Stability against breakup of t K⁺ K⁻ K⁻

Four point charges move in continuous three-dimensional space, with H = Σ pᵢ²/2mᵢ + Σᵢ<ⱼ qᵢqⱼ/rᵢⱼ and ħ = 1. Particles 1 to 4 are t, K⁺, K⁻, K⁻, with charges +1, +1, −1, −1 and masses 26.58, 4.672, 4.672, 4.672 in muon masses, so that energies are in muonic hartree. Only Coulomb forces act, and nothing decays. E is the bottom of the spectrum, at zero total momentum, with identical particles symmetric in space. Labels such as 13 name groups of particles. Is there a bound state, and by how much?

All bounds are rounded outwards (lower ones down, upper ones up), with T and the required −V rounded up. Percentages come from the printed numbers and, except the first trial function's, are rounded down.

By the HVZ theorem the continuum starts at the lowest breakup into two fragments. A trial energy proves binding only against lower bounds on those. A fragment with no attraction counts as 0, and a pair with attraction −g/r and ν = 1/mᵢ + 1/mⱼ has −g²/(2ν). Triples are bounded below by a verified local energy (Barta) or by their pairs. Upper bounds come from Gaussians or from their own breakups. Rounded outwards:
13 (t K⁻), 14: g = 1, ν = 1/26.58 + 1/4.672, energy [−1.9868, −1.9867]
23 (K⁺ K⁻), 24: g = 1, ν = 1/4.672 + 1/4.672, energy −1.168
123 (t K⁺ K⁻), 124: [−1.9906, −1.9867], not shown to be below its pair 13
134 (t K⁻ K⁻): [−2.0946, −2.0824], at least 4.8% below its pair 13
234 (K⁺ K⁻ K⁻): [−1.2309, −1.2240], at least 4.7% below its pair 23

The breakups, up to symmetry, are:
fragments | their charges | energy
13 + 24 | 0, 0 | [−3.1548, −3.1547]
134 + 2 | −1, +1 | [−2.0946, −2.0824]
123 + 4 | +1, −1 | [−1.9906, −1.9867]
234 + 1 | −1, +1 | [−1.2309, −1.2240]
12 + 34 | +2, −2 | 0
The lowest is 13 + 24.

A first trial function is exp(−Σ aᵢⱼrᵢⱼ²), with a₁₃ = a₁₄ = 2.0, a₂₃ = a₂₄ = 0.63 and the rest zero. Its kinetic energy is (3/2)Σaν ≈ (3/2)(2 × 2.0 × 0.2517 + 2 × 0.63 × 0.4281) ≈ 2.32. Each ⟨1/r⟩ is √(8/(πΩ)), where Ω is the pair's resistance in a network of conductances aᵢⱼ: Ω₁₂ = 1.044, Ω₁₃ = Ω₁₄ = 0.4401, Ω₂₃ = Ω₂₄ = 0.9838, Ω₃₄ = 0.7605. The potential energy is 1.562 − 2 × 2.405 − 2 × 1.609 + 1.830 ≈ −4.64. The total, about −2.32, is 26% short of −3.1548.

Sums of such Gaussians, symmetrized and with every aᵢⱼ locally optimized as a random search adds terms, under a growing cap on their widths, give in ball arithmetic the upper bounds U. Margins are relative, and rounded down.
Gaussians | U | margin below −3.1548 | seconds
1 | −2.70 | −14.5% | 0.04
3 | −3.09 | −2.06% | 0.1
8 | −3.22 | 2.06% | 0.5
20 | −3.2734 | 3.75% | 2.1
60 | −3.2832 | 4.06% | 6.1
200 | −3.2840 | 4.09% | 23

U first passes −3.1548 with eight Gaussians. The system is bound, by at least 0.129. A separate splitting of H into triples gives E ≥ −3.743, so the binding energy is at most 0.589.

In the last trial state (⟨1/r⟩ is rounded so as to raise the energy, and ⟨r⟩ is uncertified):
pairs | qᵢqⱼ | ⟨1/r⟩ | ⟨r⟩ | ⟨r⟩ of the pair alone
12 | +1 | 1.4284 | 0.905 | –
13, 14 | −1 | 2.8593 | 0.600 | 0.377
23, 24 | −1 | 1.8740 | 0.802 | 0.642
34 | +1 | 1.4702 | 0.905 | –
Its potential energy is thus V ≤ −6.5680, and its kinetic energy is found to be T ≤ 8.8202/m₁ + 2.9027/m₂ + 5.4451/m₃ + 5.4451/m₄. For other masses the same state, best dilated, gives E ≤ −V²/(4T). That proves binding if it's below each breakup whose fragments don't have opposite charges, since a 1/r tail binds any that do. For example:
change | T | E ≤ | those breakups ≥ | verdict
m₁ × 0.8 | 3.3671 | −3.202 | −3.084 (13 + 24) | bound
m₁ × 1.25 | 3.2178 | −3.351 | −3.217 (13 + 24) | bound
m₂ × 0.8 | 3.4395 | −3.135 | −3.026 (13 + 24) | bound
m₂ × 1.25 | 3.1599 | −3.412 | −3.285 (13 + 24) | bound
m₃ × 0.8 | 3.5755 | −3.016 | −3.026 (14 + 23) | undecided
m₃ × 1.25 | 3.0510 | −3.534 | −3.563 (13 + 24) | undecided
m₃ and m₄ × 0.8 | 3.8669 | −2.788 | −2.677 (13 + 24) | bound
m₃ and m₄ × 1.25 | 2.8179 | −3.827 | −3.692 (13 + 24) | bound
At the original masses it's enough that −V ≥ 6.4377 > √(4 × 3.2841 × 3.1548). The repulsions add up to at most 2.899 and can only raise thresholds, so they could all be 4.4% stronger.

Suppose that only one level of the trial state's symmetry lay below ρ = −3.1548, which isn't proved. With the state's variance of 0.216 and ρ − U ≥ 0.129, Temple's inequality would give E ≥ −3.284058 − 0.216/0.129 ≥ −4.96, no better than −3.743. A further calculation, which weights the residual by the inverse kinetic energy (Lehmann and Goerisch), would give −3.28566. Without the hypothesis, this shows only that some level lies between that value and ρ.